Ground-state bootstrap of a chain of double wells

On the whole of ℝ³, with ħ = 1, H = ½(p_x² + p_y² + p_z²) + V and
  V = −0.5(x² + y² + z²) + 0.25(x⁴ + y⁴ + z⁴) + 0.25[(x − y)⁴ + (y − z)⁴] + 0.1x².
Bound the ground energy E₀ on both sides.

Bounds, including derived ones, are rounded outwards (lower ones down, upper ones up). Widths, growth factors and percentages come from the printed numbers.

Expanded, V = 0.5x⁴ − x³y + 1.5x²y² − xy³ + 0.75y⁴ − y³z + 1.5y²z² − yz³ + 0.5z⁴ − 0.4x² − 0.5y² − 0.5z². The ground state is invariant under (x, y, z) → (−x, −y, −z). The partial derivatives of V are
  V_x = 2x³ − 3x²y + 3xy² − y³ − 0.8x
  V_y = −x³ + 3x²y − 3xy² + 3y³ − 3y²z + 3yz² − z³ − y
  V_z = −y³ + 3y²z − 3yz² + 2z³ − z
Stationarity, ⟨[H, O]⟩ = 0, gives
  O = xp_x: ⟨p_x²⟩ = 2⟨x⁴⟩ − 3⟨x³y⟩ + 3⟨x²y²⟩ − ⟨xy³⟩ − 0.8⟨x²⟩
  O = yp_y: ⟨p_y²⟩ = −⟨x³y⟩ + 3⟨x²y²⟩ − 3⟨xy³⟩ + 3⟨y⁴⟩ − 3⟨y³z⟩ + 3⟨y²z²⟩ − ⟨yz³⟩ − ⟨y²⟩
  O = zp_z: ⟨p_z²⟩ = −⟨y³z⟩ + 3⟨y²z²⟩ − 3⟨yz³⟩ + 2⟨z⁴⟩ − ⟨z²⟩
  O = xp_y − yp_x: −⟨x⁴⟩ + ⟨x³y⟩ − 3⟨xy²z⟩ + 3⟨xyz²⟩ − ⟨xz³⟩ + ⟨y⁴⟩ − 0.2⟨xy⟩ = 0
  O = xp_z − zp_x: −2⟨x³z⟩ + 3⟨x²yz⟩ − ⟨xy³⟩ − 3⟨xyz²⟩ + 2⟨xz³⟩ + ⟨y³z⟩ − 0.2⟨xz⟩ = 0
So E₀ = ⟨ε⟩, with ε = 1.5x⁴ − 3x³y + 4.5x²y² − 3xy³ + 2.25y⁴ − 3y³z + 4.5y²z² − 3yz³ + 1.5z⁴ − 0.8x² − y² − z².

Every state has ⟨O†O⟩ ≥ 0, and the ground state also has ⟨O†[H, O]⟩ ≥ 0, as O cannot lower its energy. For O = ∂_x + W, with a polynomial W, these are ⟨P⟩ ≥ 0 and ⟨N⟩ ≥ 0, where
  P = xV_x + W² − W_x, N = ½V_xx − 2WV_x + 0.5|∇W|², and likewise in the other variables.

From below:
  O = ∂_x + 0.9x − 0.4y − 0.1z: P₁ = 2x⁴ − 3x³y + 3x²y² − xy³ + 0.01x² − 0.72xy − 0.18xz + 0.16y² + 0.08yz + 0.01z² − 0.9
  O = ∂_y − 0.4x + 1.3y − 0.5z: P₂ = −x³y + 3x²y² − 3xy³ + 3y⁴ − 3y³z + 3y²z² − yz³ + 0.16x² − 1.04xy + 0.4xz + 0.69y² − 1.3yz + 0.25z² − 1.3
  O = ∂_z − 0.1x − 0.5y + 0.9z: P₃ = −y³z + 3y²z² − 3yz³ + 2z⁴ + 0.01x² + 0.1xy − 0.18xz + 0.25y² − 0.9yz − 0.19z² − 0.9
  ε − 0.5P₁ − 0.5P₂ − 0.5P₃ = 0.5x⁴ − x³y + 1.5x²y² − xy³ + 0.75y⁴ − y³z + 1.5y²z² − yz³ + 0.5z⁴ − 0.89x² + 0.83xy − 0.02xz − 1.55y² + 1.06yz − 1.035z² + 1.55
This equals 0.57 + vᵀGv, where the positive pivots of G's Gaussian elimination show that it is a sum of squares:
  v = (z², yz, y², xz, xy, x², 1), G = [0.5, −0.5, 0.41, 0, 0.02, −0.01, −0.5175; −0.5, 0.68, −0.5, −0.02, −0.01, 0, 0.53; 0.41, −0.5, 0.75, 0.01, −0.5, 0.38, −0.775; 0, −0.02, 0.01, 0.02, 0, 0, −0.01; 0.02, −0.01, −0.5, 0, 0.74, −0.5, 0.415; −0.01, 0, 0.38, 0, −0.5, 0.5, −0.445; −0.5175, 0.53, −0.775, −0.01, 0.415, −0.445, 0.98], pivots ≈ 0.50, 0.18, 0.37, 0.018, 0.029, 0.065, 0.018
Hence E₀ ≥ 0.57.

From above:
  O = ∂_x + 2x − 0.14y − 0.19z: N₄ = −8x⁴ + 12.56x³y + 0.76x³z − 12.84x²y² − 1.14x²yz + 4.84xy³ + 1.14xy²z − 0.28y⁴ − 0.38y³z + 6.2x² − 3.224xy − 0.304xz + 1.5y² + 1.62785
  O = ∂_y − 0.14x + 2.6y − 0.24z: N₅ = −0.28x⁴ + 6.04x³y − 0.48x³z − 16.44x²y² + 1.44x²yz + 16.44xy³ − 2.28xy²z + 0.84xyz² − 0.28xz³ − 15.6y⁴ + 17.04y³z − 17.04y²z² + 6.64yz³ − 0.48z⁴ + 1.5x² − 3.28xy + 9.7y² − 3.48yz + 1.5z² + 2.9186
  O = ∂_z − 0.19x − 0.24y + 2.1z: N₆ = −0.38xy³ + 1.14xy²z − 1.14xyz² + 0.76xz³ − 0.48y⁴ + 5.64y³z − 14.04y²z² + 13.56yz³ − 8.4z⁴ − 0.38xz + 1.5y² − 3.48yz + 7.2z² + 1.75185
  −ε − 0.25N₄ − 0.17N₅ − 0.22N₆ = 0.5476x⁴ − 1.1668x³y − 0.1084x³z + 1.5048x²y² + 0.0402x²yz − 0.9212xy³ − 0.1482xy²z + 0.108xyz² − 0.1196xz³ + 0.5776y⁴ − 1.0426y³z + 1.4856y²z² − 1.112yz³ + 0.4296z⁴ − 1.005x² + 1.3636xy + 0.1596xz − 1.354y² + 1.3572yz − 0.839z² − 1.2885315
This equals −2.34 + vᵀGv:
  v = (z², yz, y², xz, xy, x², 1), G = [0.4296, −0.556, 0.27, −0.0598, −0.02, −0.04, −0.4195; −0.556, 0.9456, −0.5213, 0.074, 0.01, −0.03, 0.6786; 0.27, −0.5213, 0.5776, −0.0841, −0.4606, 0.29, −0.677; −0.0598, 0.074, −0.0841, 0.08, 0.0501, −0.0542, 0.0798; −0.02, 0.01, −0.4606, 0.0501, 0.9248, −0.5834, 0.6818; −0.04, −0.03, 0.29, −0.0542, −0.5834, 0.5476, −0.5025; −0.4195, 0.6786, −0.677, 0.0798, 0.6818, −0.5025, 1.0514685], pivots ≈ 0.43, 0.23, 0.28, 0.063, 0.14, 0.048, 0.028
Hence E₀ ≤ 2.34.

Give weight 1 to x, y and z and weight 2 to each momentum. Both conditions, for all O up to a total weight, and stationarity, for products of two such O, form a semidefinite program in the moments. Its least and greatest ⟨H⟩ bound E₀, and its duals are checked exactly. The width between the bounds is relative to the zero-point energy, E₀ − min V ≈ 1.90.

constraints | free moments | lower | upper | width | seconds
⟨V⟩ with position moments only | 21 | −0.6600 | none | — | 0.03
weight 2, without ⟨O†[H, O]⟩ ≥ 0 | 18 | 0.61 | none | — | 0.03
weight 2 (13 operators) | 18 | 0.61 | 1.95 | 0.71 | 0.04
weight 3 (32 operators) | 52 | 1.2289 | 1.36 | 0.069 | 0.2
weight 4 (71 operators) | 109 | 1.23834 | 1.2413 | 0.0016 | 3
weight 5 (140 operators) | 225 | 1.23844963 | 1.238463 | 7.0×10⁻⁶ | 41

Trial states give E₀ ≤ 1.52 (Hartree product) and E₀ ≤ 1.23845021 (24 oscillator states a variable). The bootstrap's upper bound passes the first at weight 3.

With constraints left out at weight 4, each bound's distance from the opposite end of the best interval, [1.23844963, 1.23845021], grows by the factor in brackets:

restriction | lower | upper
no O above weight 2 mixes three variables | 1.23828 (×1.5) | 1.2422 (×1.3)
⟨O†[H, O]⟩ ≥ 0 only to weight 3, stationarity kept | 1.2289 (×87) | 1.36 (×43)
no O of weight 4 acts on x | 1.2350 (×31) | 1.287 (×17)
no O of weight 4 acts on y | 1.2341 (×39) | 1.306 (×24)
no O of weight 4 acts on z | 1.2344 (×37) | 1.293 (×19)

The same constraints bound other means. The further columns are uncertified.

mean of | certified at weight 4 | a loose optimum at weight 2, without ⟨O†[H, O]⟩ ≥ 0 | Hartree product state
x² | [0.4939, 0.4984] | 0.76 | 0.36
y² | [0.4604, 0.4665] | 0.67 | 0.27
z² | [0.5273, 0.5332] | 0.85 | 0.38
xy | [0.2109, 0.2163] | 0.37 | 0.00036
yz | [0.2254, 0.2317] | 0.42 | 0.00039
xz | [0.1411, 0.1471] | 0.30 | 0.00036
x⁴ | [0.6437, 0.6513] | 0.64 | 0.35
p_x² | [0.6589, 0.6610] | 0.46 | 0.71

The covariance of x and y is in [0.2109, 0.2163], so they are correlated. The variance of y is at least 0.46, so the dipole sum rule makes its polarizability at least 4 × 0.46² ≥ 0.846. A Gaussian with variances 0.35, 0.27 and 0.36 gives E₀ ≤ 1.543, above the best upper bound by 16% of the zero-point energy.